Young-diagram inequalities for an SU(3) strip with two sites, three triangles and one square per cell

For each n ∈ ℤ, the sites aₙ and bₙ have three states (colours), P swaps two sites, and

H = Σₙ [P(aₙ, bₙ) + P(bₙ, aₙ₊₁) + P(aₙ, aₙ₊₁) + P(aₙ, aₙ₊₂) + P(bₙ, bₙ₊₁)].

Bound the ground-state energy per cell, e, in exact rationals.

Bounds and percentage ranges are rounded outwards (lower ends down, upper ends up), but values after ≈ are rounded to the nearest. The gap and percentages come from the printed bounds.

Averaged over n, let x = ⟨P(aₙ, bₙ) + P(bₙ, aₙ₊₁)⟩/2, y = ⟨P(aₙ, aₙ₊₁)⟩, z = ⟨P(aₙ, aₙ₊₂)⟩ and u = ⟨P(bₙ, bₙ₊₁)⟩, so that e = 2x + y + z + u. A block here is two groups of sites, with one coupling inside each and one between them. The sum P(A) of all swaps in a group equals Σ(column − row) over the boxes of its Young diagram, which has at most three rows and is written by row lengths. The swaps across are P(A; B) = P(A ∪ B) − P(A) − P(B), and α⊗β → γ gives the diagrams of A, B and A ∪ B. A block's lowest level, averaged over its images under the lattice's symmetries, is a linear inequality on the means, and a linear program combines these.

Single bonds give x ≥ −1, y ≥ −1, z ≥ −1 and u ≥ −1, so e ≥ −2 − 1 − 1 − 1 = −5. Such blocks of three gain nothing in x, y, z and u alone.

Blocks of four sites:
- P(a₁, b₂; b₁, a₂) is least for [11]⊗[2] → [211], at −2 + 1 − 1 = −2, tied with [2]⊗[11] → [211] and [2]⊗[2] → [22], so 2x + y + u ≥ −2 (the last optimum had −4).
- P(a₁, b₂; b₁, a₃) is least for [11]⊗[2] → [211], at −2 + 1 − 1 = −2, tied with [2]⊗[11] → [211] and [2]⊗[2] → [22], so 2x + z + u ≥ −2 (was −4).
- P(a₁, a₄; a₂, a₃) is least for [11]⊗[2] → [211], at −2 + 1 − 1 = −2, tied with [2]⊗[11] → [211] and [2]⊗[2] → [22], so y + z ≥ −1 (was −2).
Then e = (1/2)(2x + y + u) + (1/2)(2x + z + u) + (1/2)(y + z) ≥ −1 − 1 − 1/2 = −5/2 = −2.5. An optimal point is x = −1/2, y = −1/2, z = −1/2, u = −1/2.

Blocks of five sites:
- 2P(a₁, b₂, a₄; a₂, a₃) + P(a₂, a₃) is least for [21]⊗[2] → [221], at 2(−2 − 0 − 1) + 1 = −5, tied with [3]⊗[11] → [311], so 4x + 5y + 4z ≥ −5 (was −13/2).
- P(b₁, a₂, a₃, b₃; b₂) is least for [22]⊗[1] → [221], at −2 − 0 = −2, tied with [31]⊗[1] → [311], so x + u ≥ −1.
Then e = (1/5)(4x + 5y + 4z) + (1/5)(2x + z + u) + (4/5)(x + u) ≥ −1 − 2/5 − 4/5 = −11/5 = −2.2. An optimal point is x = −1/5, y = −1/5, z = −4/5, u = −4/5.

Blocks of six sites:
- P(a₁, a₂, b₂, b₃, a₅; a₃) is least for [32]⊗[1] → [321], at 0 − 2 = −2, tied with [41]⊗[1] → [411], so 2x + y + 2z ≥ −2 (was −11/5).
Then e = (1/6)(4x + 5y + 4z) + (1/6)(2x + y + 2z) + (x + u) ≥ −5/6 − 1/3 − 1 = −13/6 ≈ −2.1667. An optimal point is x = −1/3, y = −1/3, z = −1/2, u = −2/3.

Bring in the uncoupled p = ⟨P(aₙ, bₙ₊₁) + P(bₙ, aₙ₊₂)⟩/2, q = ⟨P(aₙ, bₙ₊₂) + P(bₙ, aₙ₊₃)⟩/2 and r = ⟨P(aₙ, aₙ₊₃)⟩, which must cancel in the end:
- P(a₁, a₂, b₂, a₄, a₅; a₃) is least for [32]⊗[1] → [321], at 0 − 2 = −2, tied with [41]⊗[1] → [411], so x + 2y + 2z ≥ −2.
- 4P(a₁, b₁, b₂, a₃, a₄; a₂) + P(a₁, b₁, b₂, a₃, a₄) is least for [221]⊗[1] → [222], at 4(−3 + 2) + (−2) = −6, tied with [32]⊗[1] → [321], so 10x + 9y + 5z + u + 3p + q + r ≥ −6.
- 3P(a₁, b₂, a₄; a₂, a₃) − P(a₁, b₂, a₄) is least for [21]⊗[2] → [221], at 3(−2 − 0 − 1) − 0 = −9, tied with [3]⊗[11] → [311] and [3]⊗[2] → [32], so 6x + 6y + 6z − 2p − r ≥ −9.
- −2P(b₂, b₃; a₁) + P(b₂, b₃) is least for [11]⊗[1] → [21], at −2(0 + 1) + (−1) = −3, tied with [2]⊗[1] → [3], so u − 2p − 2q ≥ −3.
Then e = (2/13)(2x + y + 2z) + (7/52)(x + 2y + 2z) + (1/26)(10x + 9y + 5z + u + 3p + q + r) + (1/26)(6x + 6y + 6z − 2p − r) + (49/52)(x + u) + (1/52)(u − 2p − 2q) ≥ −4/13 − 7/26 − 3/13 − 9/26 − 49/52 − 3/52 = −28/13 ≈ −2.1538. An optimal point is x = −4/13, y = −4/13, z = −7/13, u = −9/13, p = 61/91, q = 44/91, r = 67/91.

All two-group blocks of up to six among nine consecutive sites (ordered a₁, b₁, a₂, …), with 12 unknowns, stay at −28/13. The uncoupled p, q and r were picked with hindsight, by trying subsets of the means in this program's certificate.

From above, take products of antisymmetrized blocks. A swap is −1 inside one, and between blocks its mean is the chance of equal colours. Periods of 1, 2, 3 and 4 cells were searched.
- Single sites, repeated every three cells: give colour 1 to a₁, b₂, colour 2 to b₁, a₃ and colour 3 to a₂, b₃. Then x = 0, y = 0, z = 0 and u = 0, so e ≤ 0.
- Pairs, repeated every three cells: antisymmetrize b₁a₂ in colours {1, 2} and a₃b₃ in colours {1, 2}; give colour 3 to a₁, b₂. Then x = (4×0 − 2×1)/6 = −1/3, y = (2×0 + 1/2)/3 = 1/6, z = (2×0 + 1/2)/3 = 1/6 and u = (2×0 + 1/2)/3 = 1/6, so e ≤ −1/6 ≈ −0.1667.
- Up to three sites, repeated every three cells: antisymmetrize a₁b₁a₂ in a singlet and b₂a₃b₃ in a singlet. Then x = (−4×1 + 2×1/3)/6 = −5/9, y = (−1 + 2×1/3)/3 = −1/9, z = 1/3 and u = (2×1/3 − 1)/3 = −1/9, so e ≤ −1.

Numerically, weighted clusters of 9 sites certify e ≥ −1.834 (3 s), and a matrix-product state of bond dimension 32 certifies e ≤ −1.567 (3 s). The gap between the rational bounds −28/13 and −1 is 1.154, about 36% of the best upper bound's depth below the infinite-temperature energy of 5/3. By the numerical bounds, the rational lower bound's own error is 27 to 51% of that gap.

The matrix-product state has x = −0.456, y = −0.104, z = −0.153, u = −0.399, p = 0.786, q = 0.198 and r = 0.587 (uncertified). Its excess over −28/13, which includes its own error, is the sum of each inequality's slack times its multiplier:

inequality | slack | multiplier | product
2x + y + 2z ≥ −2 | 0.678 | 2/13 | 0.104
x + 2y + 2z ≥ −2 | 1.030 | 7/52 | 0.139
10x + 9y + 5z + u + 3p + q + r ≥ −6 | 2.483 | 1/26 | 0.096
6x + 6y + 6z − 2p − r ≥ −9 | 2.563 | 1/26 | 0.099
x + u ≥ −1 | 0.145 | 49/52 | 0.137
u − 2p − 2q ≥ −3 | 0.633 | 1/52 | 0.012

These products, from the rounded means, add up to 0.587.

With coupling J on the u bonds, e = 2x + y + z + Ju. Keep to coupled pairs. Other blocks then matter too:
- 2P(a₁, a₂; b₁) − P(a₁, a₂) is least for [11]⊗[1] → [111], at 2(−3 + 1) − (−1) = −3, tied with [2]⊗[1] → [21], so 4x − y ≥ −3.
- P(a₁, b₁, b₂, a₃, a₄; a₂) is least for [32]⊗[1] → [321], at 0 − 2 = −2, tied with [41]⊗[1] → [411], so 2x + 2y + z ≥ −2.

J | optimal x, y, z, u | e ≥
0 to 2/3 | −11/14, −1/7, −1/7, −3/14 | −13/7 − (3/14)J
2/3 to 1 | −1/2, −1/3, −1/3, −1/2 | −5/3 − (1/2)J
1 to 3/2 | −1/3, −1/3, −1/2, −2/3 | −3/2 − (2/3)J
3/2 to 4 | 0, 0, −1, −1 | −1 − J